Cutting 9,9′-bifluorenylidene into fragments: lower bounds in the Hubbard model

The molecule is C₂₆H₁₆, with the SMILES c1ccc2c(c1)C(=C1c3ccccc3-c3ccccc31)c1ccccc1-2. Its 26 carbons, numbered in that order, have one π orbital each, and the 31 bonds are 1–2–3–4–5–6, 7–8–…–20, 21–22–23–24–25–26, 1–6, 4–26, 5–7, 7–21, 8–20, 9–14, 15–20 and 21–26. The Hamiltonian is H = −t Σ hᵢⱼ + U Σ nᵢ↑nᵢ↓, where hᵢⱼ = Σσ (c†ᵢσ cⱼσ + h.c.) hops along a bond. Here t = 1 and U = 3, so energies are in units of t.

We bound E₀, the lowest energy of this finite lattice model with 26 π electrons, using interacting pieces of at most six atoms.

Bounds are rounded outwards (lower ones down, upper ones up), unless marked “about”. Gaps and percentages come from the printed numbers.

From above, the best determinant found, which breaks spin symmetry with |n↑ − n↓| up to 0.56, gives −17.539 and a matrix-product state of bond dimension 300 gives E₀ ≤ −20.750, with a hopping energy of −32.6. For a lower bound, put xᵢ = nᵢ − 1 and qᵢ = xᵢ²/2. Since Σxᵢ = 0, the on-site terms equal 3Σqᵢ, and any multiple μΣxᵢ can be subtracted. If H is cut into pieces, E₀ is at least the sum of their lowest eigenvalues, each taken over all electron numbers N and spins S (Anderson's bound).

Start with the bonds. Each term is shared equally among those of the 31 pieces that contain it. Here μ = 0. Like pieces share a row.

piece | how many | N, S | energy ≥
−h₁₂ + (3/2)(q₁ + q₂) | 12 | 2, 0 | −1.3861
−h₃₄ + (3/2)q₃ + q₄ | 8 | 2, 0 | −1.4704
−h₄₅ + q₄ + q₅ | 11 | 2, 0 | −1.5616

So E₀ ≥ −12×1.3861 − 8×1.4704 − 11×1.5616 = −45.5740. The pieces' ground states disagree: ⟨q₄⟩ is 0.175 in {3, 4} but 0.189 in {4, 26} (the symmetry-averaged trial state has 0.162). Moving a little of a term to the piece where it contributes the higher energy raises the sum.

The next table tunes the shares, then adds a free-electron piece that spans the whole graph (its minimum is −Σ|one-electron levels|), and then lets overlapping pieces trade terms Sᵢ·Sⱼ, xᵢxⱼ and longer hops that cancel in the sum. Each entry has its own tuned μ. A linking piece is a bond that those rings miss, with its neighbours if that makes at most six.

pieces | how many | atoms in each | equal | tuned | free piece | trades | gap/hopping energy | seconds
bonds | 31 | 2 | −45.58 | −45.50 | −31.98 | −31.98 | 34% | 1.7
stars (an atom and its neighbours) | 26 | 3–4 | −27.51 | −24.79 | −24.79 | −24.76 | 12% | 2.5
connected triples | 46 | 3 | −30.49 | −28.49 | −26.57 | −26.41 | 17% | 5.0
pentagons and hexagons with linking pieces | 7 | 5–6 | −25.13 | −24.72 | −24.14 | −23.80 | 9.4% | 8.9
connected sets of four | 82 | 4 | −30.69 | −24.35 | −24.35 | −23.33 | 7.9% | 24
bonds with all their neighbours | 31 | 4–6 | −27.32 | −24.04 | −24.04 | −22.48 | 5.3% | 46

For the bonds with all their neighbours, the three steps remove 50%, 0% and 24% of the equal shares' gap. The connected sets of four end above the pentagons and hexagons with linking pieces, although the latter have up to six atoms. Without the free piece, the tuned bonds do worse than simply dropping U, which gives about −36.52.

Here is a whole certificate on the bonds with all their neighbours, with the shares from the column “tuned” rounded. Here μ = 0. Four pieces are left with no terms. Copies are images under the symmetries of H. A piece's slack is its mean in the symmetry-averaged trial state less its bound.

piece | copies | N, S | energy ≥ | slack
−0.5h₁₂ − 0.7h₂₃ − 0.2h₃₄ + 0.5q₁ + 2.1q₂ + 1.5q₃ − 0.2q₄ | 4 | 4, 0 | −1.188 | 0.130
−0.5h₁₂ − 0.8h₁₆ − 0.2h₅₆ + 2.3q₁ + 0.6q₂ − 0.2q₅ + 1.7q₆ | 4 | 4, 0 | −1.243 | 0.138
−0.2(h₁₆ + h₄₅ + h₅₇) − 0.4h₅₆ + 0.2q₁ + 1.1q₅ + q₆ | 4 | tie, 4 to 6 electrons | −0.784 | 0.108
−0.3h₂₃ − 0.5h₃₄ − 0.2(h₄₅ + h₄,₂₆) + 0.3q₂ + 1.3q₃ + 1.4q₄ | 4 | tie, 4 to 6 electrons | −0.927 | 0.129
−0.1(h₃₄ + h₄,₂₆ + h₅₆ + h₅₇) − 0.2h₄₅ + 0.1(q₃ + q₆) + 0.7q₄ + 0.8q₅ | 4 | 6, 0 | −0.375 | 0.078
−0.2(h₃₄ + h₄₅ + h₂₁,₂₆ + h₂₅,₂₆) − 0.4h₄,₂₆ + 0.1(q₃ + q₂₅) + 1.1(q₄ + q₂₆) | 2 | 6, 0 | −0.895 | 0.145
−0.2(h₄₅ + h₇₈ + h₇,₂₁) − 0.3h₅₆ − 0.4h₅₇ + 1.3(q₅ + q₇) + 0.2q₆ | 4 | tie, 5 to 7 electrons | −0.947 | 0.171
−0.1(h₅₇ + h₇,₂₁ + h₈₉ + h₈,₂₀) − 0.2h₇₈ + 0.4(q₇ + q₈) | 1 | tie, 4 to 8 electrons | −0.517 | 0.105

So E₀ ≥ −4×1.188 − 4×1.243 − 4×0.784 − 4×0.927 − 4×0.375 − 2×0.895 − 4×0.947 − 0.517 = −24.163. The slacks of all copies add up to 3.411, which is this certificate's gap up to rounding, and 20% of that lies in the piece on {4, 5, 6, 7, 8, 21} and its images. The best entry in the table of all the cuts gives −22.48 ≤ E₀ ≤ −20.750.